H₄³⁺ as a flat trigonal pyramid: a lower bound from the local energy of a combination of Slater functions

An electron moves around these fixed nuclei, with positions (x, y, z) in bohr:
  1: charge 1 at (0, 0, 0.24)
  2: charge 1 at (0.736, 0, −0.08)
  3: charge 1 at (−0.368, 0.637, −0.08)
  4: charge 1 at (−0.368, −0.637, −0.08)
E is the ground-state energy. In atomic units, without the constant repulsion between the nuclei, H = −∇²/2 + V, where V is the sum over the nuclei of −(charge)/(distance from the nucleus). Write Δ for ∇².
A variational calculation with many Gaussians gives E ≈ −3.6528 (computed). The task is to prove a lower bound without a basis set.

Terms that are alike share a coefficient, and are written as sums:
  Σ is over all the nuclei
  Σ_A is over nucleus 1
  Σ_B is over nuclei 2, 3 and 4
  Σ_K is over the pairs (1, 2), (1, 3) and (1, 4), 0.80 apart
Inside a sum, a is the electron's distance from the first nucleus and b from the second. So |∇a| = 1 and Δa = 2/a, and c = ∇a·∇b is the cosine of the angle between the directions to the two nuclei. Also r² = x² + y² + z².

For a positive function P, which may have cusps but no kink across a surface, the local energy of φ = P is
  W = Hφ/φ = V − ΔP/(2P).
For any state ψ, integration by parts gives ⟨ψ|H − W|ψ⟩ = ∫|∇ψ − ψ∇φ/φ|²/2 ≥ 0, so E ≥ inf W (Barta's inequality). If P is a linear combination of fixed functions, W ≥ a given bound is one linear constraint on the coefficients for each point, so the best bound comes from linear programs, and needs no integrals. Only a few constraints are active. Adding a multiple of f to P changes W at the rate ((V − W)f − Δf/2)/P. The sum of these rates, weighted by the active constraints' Lagrange multipliers, is the rate at which the best bound starts to change, so it gives the coefficient's sign. The exception is an f that outgrows P far away, as a negative coefficient would then make P negative. Limits are for ε → 0⁺. Where W diverges, the constraint is that its leading coefficient is not negative, and the rates are those of that coefficient. The rates use the printed coefficients. Multipliers and optimized values are only computed. The multipliers add up to 1, apart from those where W diverges, and negligible ones are left out. “Proved” means that P > 0 and W ≥ the bound were verified for all configurations by interval arithmetic on boxes, with 1/r as a coordinate far away, and with each pole bounded through its coefficient. Proved bounds are rounded down, and the gaps and their percentages come from the bounds and E as printed.

Far away, W tends to −k²/2 if P falls off as exp(−kr), so the bound can only approach E if k ≤ √(−2E) ≈ 2.70. Start with equal orbitals on all the nuclei, P = Σ(exp(−2.5a)). At a nucleus, W has a pole with coefficient 2.5/P minus the charge. For one nucleus of each kind:
  nucleus 1: P ≈ 1.404, coefficient 0.781
  nucleus 2: P ≈ 1.217, coefficient 1.054
No pole is negative, and E ≥ −5.13 is proved, which leaves a gap of 1.5 to the computed E. W is lowest at (0, 0, −0.3), 0.54 from nucleus 1, which is constraint (1).

Each new term comes from a scan of simple ones, with exponents and constants sized from the variational calculation. Every candidate in turn is added, with all the coefficients roughly optimized, and is set aside if that fails or makes them very large. One of the rest is picked by how close its bound comes to the computed E, with a penalty for a long formula. The other candidates shown are sampled afterwards, favouring those that gain, but leaving out any that beat it or nearly tie. Pairs of the candidates shown are tried too, though some may be skipped. A pair is kept only if it looks clearly better than those tried that include the term picked and have no tiny coefficient. These tries are reported only when they are adopted.

Round 1. About 60 candidates are tried for a term βf, including these:
  f = Σ_B(exp(−6a)), Δf = Σ_B((36 − 12/a) exp(−6a)).
  f = Σ_K((b − a) exp(−2.5b)), Δf = Σ_K((−2/a + 2/b − 10 + 5a/b − 6.25a + 6.25b + 5c) exp(−2.5b)).
  f = exp(−4√(2 + r²)), Δf = (16r²/(2 + r²) + 4r²/((2 + r²)√(2 + r²)) − 12/√(2 + r²)) exp(−4√(2 + r²)).
  f = Σ_B(exp(−4a)), Δf = Σ_B((16 − 8/a) exp(−4a)).
  f = exp(−2.5√(0.5 + r²)), Δf = (6.25r²/(0.5 + r²) + 2.5r²/((0.5 + r²)√(0.5 + r²)) − 7.5/√(0.5 + r²)) exp(−2.5√(0.5 + r²)).
  f = exp(−2.5√(2 + r²)), Δf = (6.25r²/(2 + r²) + 2.5r²/((2 + r²)√(2 + r²)) − 7.5/√(2 + r²)) exp(−2.5√(2 + r²)).
With all the coefficients optimized again:
  f | rate at (1) | best β | bound
  Σ_B(exp(−6a)) | −0.46 | −0.26 | −5.00
  Σ_K((b − a) exp(−2.5b)) | 1.4 | 0.57 | −4.41
  exp(−4√(2 + r²)) | 0.014 | 160 | −4.27
  Σ_B(exp(−4a)) | −0.68 | −0.43 | −4.80
  exp(−2.5√(0.5 + r²)) | 0.74 | 6.3 | −4.11
  exp(−2.5√(2 + r²)) | 0.069 | 19 | −4.73
Keep exp(−2.5√(0.5 + r²)), so that P = Σ(exp(−2.5a)) + β exp(−2.5√(0.5 + r²)).
With β = 6, E ≥ −4.11 is proved, which leaves a gap of 0.46.
At the optimum, the active constraint is:
  (1) (−0.24, 0.41, 0.1), 0.32 from nucleus 3: multiplier 1

Round 2. About 60 candidates are tried for a term γf, including these:
  f = r² exp(−2.5√(2 + r²)), Δf = (6 + 6.25r⁴/(2 + r²) + 2.5r⁴/((2 + r²)√(2 + r²)) − 17.5r²/√(2 + r²)) exp(−2.5√(2 + r²)). It outgrows P far away, so γ ≥ 0.
  f = r² exp(−2.5√(0.5 + r²)), Δf = (6 + 6.25r⁴/(0.5 + r²) + 2.5r⁴/((0.5 + r²)√(0.5 + r²)) − 17.5r²/√(0.5 + r²)) exp(−2.5√(0.5 + r²)). It outgrows P far away, so γ ≥ 0.
  f = Σ_K((b − a) exp(−2.5b)).
  f = z² exp(−2.5√(0.5 + r²))/(0.5 + r²), Δf = (2/(0.5 + r²) − 17.5z²/((0.5 + r²)√(0.5 + r²)) − 14z²/(0.5 + r²)² + 6.25r²z²/(0.5 + r²)² + 12.5r²z²/((0.5 + r²)²√(0.5 + r²)) + 8r²z²/(0.5 + r²)³) exp(−2.5√(0.5 + r²)).
With all the coefficients optimized again:
  f | rate at (1) | best γ | bound
  r² exp(−2.5√(2 + r²)) | −0.036 | no gain (meaning under about 1% of what is left to gain)
  r² exp(−2.5√(0.5 + r²)) | −0.12 | no gain
  Σ_K((b − a) exp(−2.5b)) | 0.95 | 0.35 | −3.82
  z² exp(−2.5√(0.5 + r²))/(0.5 + r²) | −0.089 | −1.5 | −4.00
Keep Σ_K((b − a) exp(−2.5b)), so that P = Σ(exp(−2.5a)) + β exp(−2.5√(0.5 + r²)) + γ Σ_K((b − a) exp(−2.5b)).
With γ = 0.35 and β = 5.2, E ≥ −3.819 is proved, which leaves a gap of 0.17.
At the optimum, the active constraints are:
  (1) (−0.9, 0.1, 0), 0.76 from nucleus 3: multiplier 0.79
  (2) (−0.29, 0.5, −0.24), 0.22 from nucleus 3: multiplier 0.21

Round 3. So far k = 2.5. Try other values in P = Σ(exp(−ka)) + β exp(−k√(0.5 + r²)) + γ Σ_K((b − a) exp(−kb)), optimizing the coefficients for each:
  k = 1.9: −4.506
  k = 2.1: −4.110
  k = 2.3: −3.856
  k = 2.5: −3.817
  k = 2.7: −4.001
So k stays at 2.5.

Round 4. About 60 candidates are tried for a term δf, including these:
  f = z² exp(−4√(0.5 + r²)), Δf = (2 + 16r²z²/(0.5 + r²) + 4r²z²/((0.5 + r²)√(0.5 + r²)) − 28z²/√(0.5 + r²)) exp(−4√(0.5 + r²)).
  f = Σ_K(exp(−2.5a)/(1 + b)), Δf = Σ_K((−5/(a(1 + b)) + 6.25/(1 + b) − 2/(b(1 + b)²) + 5c/(1 + b)² + 2/(1 + b)³) exp(−2.5a)).
  f = Σ_K((b² − a²) exp(−4b)), Δf = Σ_K((8a²/b − 24b − 16a² + 16ac + 16b²) exp(−4b)).
  f = Σ_K(ab exp(−2a − 2b)), Δf = Σ_K((2a/b + 2b/a − 8a − 8b + 2c + 8ab − 4ac − 4bc + 8abc) exp(−2a − 2b)).
With all the coefficients optimized again:
  f | rates at (1), (2) | weighted sum | best δ | bound
  z² exp(−4√(0.5 + r²)) | −0.015, −0.011 | −0.014 | −2.0 | −3.788
  Σ_K(exp(−2.5a)/(1 + b)) | −0.27, −0.51 | −0.32 | −0.11 | −3.790
  Σ_K((b² − a²) exp(−4b)) | 0.30, −0.30 | 0.17 | 0.12 | −3.802
  Σ_K(ab exp(−2a − 2b)) | 0.12, −0.18 | 0.057 | 0.95 | −3.764
Keep Σ_K(ab exp(−2a − 2b)), so that P = Σ(exp(−2.5a)) + β exp(−2.5√(0.5 + r²)) + γ Σ_K((b − a) exp(−2.5b)) + δ Σ_K(ab exp(−2a − 2b)).
With δ = 0.95, γ = 0.38 and β = 3.18, E ≥ −3.766 is proved, which leaves a gap of 0.11.

So far, P = Σ(exp(−2.5a)) + 3.18 exp(−2.5√(0.5 + r²)) + 0.38 Σ_K((b − a) exp(−2.5b)) + 0.95 Σ_K(ab exp(−2a − 2b))
gives E ≥ −3.766. The gap is 3.1% of the binding energy, −E.

The search went further. Those steps are left out, as each gained little or was not proved, but they did lead to a better bound. The best one proved is E ≥ −3.745, which leaves a gap of 0.092, and comes from
  P = Σ(exp(−2.5a)) + 3.18 exp(−2.5√(0.5 + r²)) + 0.378 Σ_K((b − a) exp(−2.5b)) + Σ_K(ab exp(−2a − 2b)) − 0.7 Σ_A(a² exp(−6a)) + 0.02 Σ_K((a² − b²) exp(−4a)).